Local energies for hard-core bosons on a graph of seven sites and twelve bonds

The bonds ⟨ij⟩ are 1–2, 1–3, 1–4, 2–3, 2–5, 2–6, 3–6, 3–7, 4–5, 4–6, 4–7, 5–7. N bosons, at most one to a site, have H = Σ [V nᵢnⱼ − t(bᵢ†bⱼ + bⱼ†bᵢ)]. Enclose the lowest eigenvalue E₀ for
  (a) N = 2; t = 1; V = 4
  (b) N = 2; t = 1 on 1–2, 1–3, 2–3, 2–6, 3–6, 5–7 and 3 elsewhere; V = −1 on 2–5, 3–7, 6 on 2–3, 4–5, 4–7 and 4 elsewhere
  (c) N = 2; t = 1; V = −1

Bounds are rounded outwards (lower ones down, upper ones up). Percentages come from the rounded numbers as printed.

(a) No off-diagonal element is positive, so by Perron–Frobenius some ground state is nonnegative and has every symmetry. Up to the site permutations (1 6) and (2 3)(5 7), the amplitudes (with their weights) are ψ₁ on 1100000 (4), ψ₂ on 1001000 (2), ψ₃ on 1000100 (4), ψ₄ on 1000010 (1), ψ₅ on 0110000 (1), ψ₆ on 0101000 (2), ψ₇ on 0100100 (2), ψ₈ on 0100001 (2), ψ₉ on 0001100 (2), ψ₁₀ on 0000101 (1). The weight w counts the configurations that share an amplitude. H is symmetric for the squared norm Σ wψ², and ⟨H⟩ = Σ wψ(Hψ)/Σ wψ². On the amplitudes, H acts as
  (Hψ)₁ = 3ψ₁ − ψ₃ − ψ₄ − ψ₅ − ψ₆
  (Hψ)₂ = 4ψ₂ − 2ψ₃ − ψ₄ − 2ψ₆
  (Hψ)₃ = −ψ₁ − ψ₂ − ψ₃ − ψ₇ − ψ₈ − ψ₉
  (Hψ)₄ = −4ψ₁ − 2ψ₂
  (Hψ)₅ = −4ψ₁ + 4ψ₅ − 2ψ₈
  (Hψ)₆ = −2ψ₁ − 2ψ₂ − ψ₆ − ψ₇ − ψ₈ − ψ₉
  (Hψ)₇ = −2ψ₃ − ψ₆ + 4ψ₇ − 2ψ₈
  (Hψ)₈ = −2ψ₃ − ψ₅ − ψ₆ − 2ψ₇ − ψ₁₀
  (Hψ)₉ = −2ψ₃ − ψ₆ + 3ψ₉ − ψ₁₀
  (Hψ)₁₀ = −2ψ₈ − 2ψ₉ + 4ψ₁₀
The row sums are −1, −1, −6, −6, −2, −8, −1, −7, −1, 0, so E₀ ≥ −8 (Gershgorin).

For any positive ψ, the lowest level is a weighted average of the entry-by-entry ratios Hψ/ψ, as the overlap of ψ with that nonnegative ground state shows. So the least ratio is a lower bound (Barta), while ⟨H⟩ is an upper bound. ψ = (2, 2, 3, 3, 2, 4, 2, 4, 2, 2) gives Hψ = (−6, −9, −15, −12, −8, −20, −10, −18, −6, −4), with ratios −3, −4.5, −5, −4, −4, −5, −5, −4.5, −3, −2. The least gives E₀ ≥ −5, and ⟨H⟩ = (−48 − 36 − 180 − 36 − 16 − 160 − 40 − 144 − 24 − 8)/(16 + 8 + 36 + 9 + 4 + 32 + 8 + 32 + 8 + 4) = −692/157 ≤ −4.4076.

ψ = (7, 9, 14, 10, 8, 19, 10, 18, 7, 6) gives Hψ = (−30, −40, −65, −46, −32, −86, −43, −81, −32, −26), with ratios of about −4.29, −4.44, −4.64, −4.6, −4, −4.53, −4.3, −4.5, −4.57, −4.33. The least gives E₀ ≥ −65/14 ≥ −4.6429, and ⟨H⟩ = (−840 − 720 − 3640 − 460 − 256 − 3268 − 860 − 2916 − 448 − 156)/(196 + 162 + 784 + 100 + 64 + 722 + 200 + 648 + 98 + 36) = −6782/1505 ≤ −4.5063.

Hence −4.6429 ≤ E₀ ≤ −4.5063, a gap of 3.0% of the trial energy's depth below the best unsymmetrized configuration (at 0). Numerically (uncertified) E₀ ≈ −4.5090, so the lower bound has 98% of the slack.

(b) Now
  (Hψ)₁ = 3ψ₁ − 3ψ₃ − ψ₄ − ψ₅ − 3ψ₆
  (Hψ)₂ = 4ψ₂ − 6ψ₃ − 3ψ₄ − 2ψ₆
  (Hψ)₃ = −3ψ₁ − 3ψ₂ − ψ₃ − ψ₇ − ψ₈ − 3ψ₉
  (Hψ)₄ = −4ψ₁ − 6ψ₂
  (Hψ)₅ = −4ψ₁ + 6ψ₅ − 6ψ₈
  (Hψ)₆ = −6ψ₁ − 2ψ₂ − ψ₆ − 3ψ₇ − 3ψ₈ − 3ψ₉
  (Hψ)₇ = −2ψ₃ − 3ψ₆ − ψ₇ − 2ψ₈
  (Hψ)₈ = −2ψ₃ − 3ψ₅ − 3ψ₆ − 2ψ₇ − 3ψ₁₀
  (Hψ)₉ = −6ψ₃ − 3ψ₆ + 5ψ₉ − 3ψ₁₀
  (Hψ)₁₀ = −6ψ₈ − 6ψ₉ + 4ψ₁₀
The row sums are −5, −7, −12, −10, −4, −18, −8, −13, −7, −8, so E₀ ≥ −18.

ψ = (2, 3, 3, 3, 2, 5, 3, 4, 3, 3) gives Hψ = (−23, −25, −34, −26, −20, −53, −32, −42, −27, −30), with ratios of about −11.5, −8.33, −11.33, −8.67, −10, −10.6, −10.67, −10.5, −9, −10. The least gives E₀ ≥ −23/2 = −11.5, and ⟨H⟩ = (−184 − 150 − 408 − 78 − 40 − 530 − 192 − 336 − 162 − 90)/(16 + 18 + 36 + 9 + 4 + 50 + 18 + 32 + 18 + 9) = −31/3 ≤ −10.3333.

ψ = (8, 9, 11, 9, 7, 18, 11, 14, 10, 10) gives Hψ = (−79, −93, −117, −86, −74, −189, −115, −149, −100, −104), with ratios of about −9.875, −10.33, −10.64, −9.56, −10.57, −10.5, −10.45, −10.64, −10, −10.4. The least gives E₀ ≥ −149/14 ≥ −10.6429, and ⟨H⟩ = (−2528 − 1674 − 5148 − 774 − 518 − 6804 − 2530 − 4172 − 2000 − 1040)/(256 + 162 + 484 + 81 + 49 + 648 + 242 + 392 + 200 + 100) ≤ −10.4009.

Hence −10.6429 ≤ E₀ ≤ −10.4009, a gap of 2.6% of the trial energy's depth below the best unsymmetrized configuration (at −1). Numerically E₀ ≈ −10.4085, so the lower bound has 97% of the slack.

(c) Now
  (Hψ)₁ = −2ψ₁ − ψ₃ − ψ₄ − ψ₅ − ψ₆
  (Hψ)₂ = −ψ₂ − 2ψ₃ − ψ₄ − 2ψ₆
  (Hψ)₃ = −ψ₁ − ψ₂ − ψ₃ − ψ₇ − ψ₈ − ψ₉
  (Hψ)₄ = −4ψ₁ − 2ψ₂
  (Hψ)₅ = −4ψ₁ − ψ₅ − 2ψ₈
  (Hψ)₆ = −2ψ₁ − 2ψ₂ − ψ₆ − ψ₇ − ψ₈ − ψ₉
  (Hψ)₇ = −2ψ₃ − ψ₆ − ψ₇ − 2ψ₈
  (Hψ)₈ = −2ψ₃ − ψ₅ − ψ₆ − 2ψ₇ − ψ₁₀
  (Hψ)₉ = −2ψ₃ − ψ₆ − 2ψ₉ − ψ₁₀
  (Hψ)₁₀ = −2ψ₈ − 2ψ₉ − ψ₁₀
The row sums are −6, −6, −6, −6, −7, −8, −6, −7, −6, −5, so E₀ ≥ −8.

ψ = (3, 3, 3, 3, 4, 4, 4, 4, 3, 3) gives Hψ = (−20, −20, −20, −18, −24, −27, −22, −25, −19, −17), with ratios of about −6.67, −6.67, −6.67, −6, −6, −6.75, −5.5, −6.25, −6.33, −5.67. The least gives E₀ ≥ −27/4 = −6.75, and ⟨H⟩ = (−240 − 120 − 240 − 54 − 96 − 216 − 176 − 200 − 114 − 51)/(36 + 18 + 36 + 9 + 16 + 32 + 32 + 32 + 18 + 9) = −1507/238 ≤ −6.3319.

ψ = (15, 15, 14, 14, 18, 20, 15, 17, 14, 12) gives Hψ = (−96, −97, −90, −90, −112, −126, −97, −108, −88, −74), with ratios of about −6.4, −6.47, −6.43, −6.43, −6.22, −6.3, −6.47, −6.35, −6.29, −6.17. The least gives E₀ ≥ −97/15 ≥ −6.4667, and ⟨H⟩ = (−5760 − 2910 − 5040 − 1260 − 2016 − 5040 − 2910 − 3672 − 2464 − 888)/(900 + 450 + 784 + 196 + 324 + 800 + 450 + 578 + 392 + 144) ≤ −6.3690.

Hence −6.4667 ≤ E₀ ≤ −6.3690, a gap of 1.8% of the trial energy's depth below the best unsymmetrized configuration (at −1). Numerically E₀ ≈ −6.3704, so the lower bound has 99% of the slack.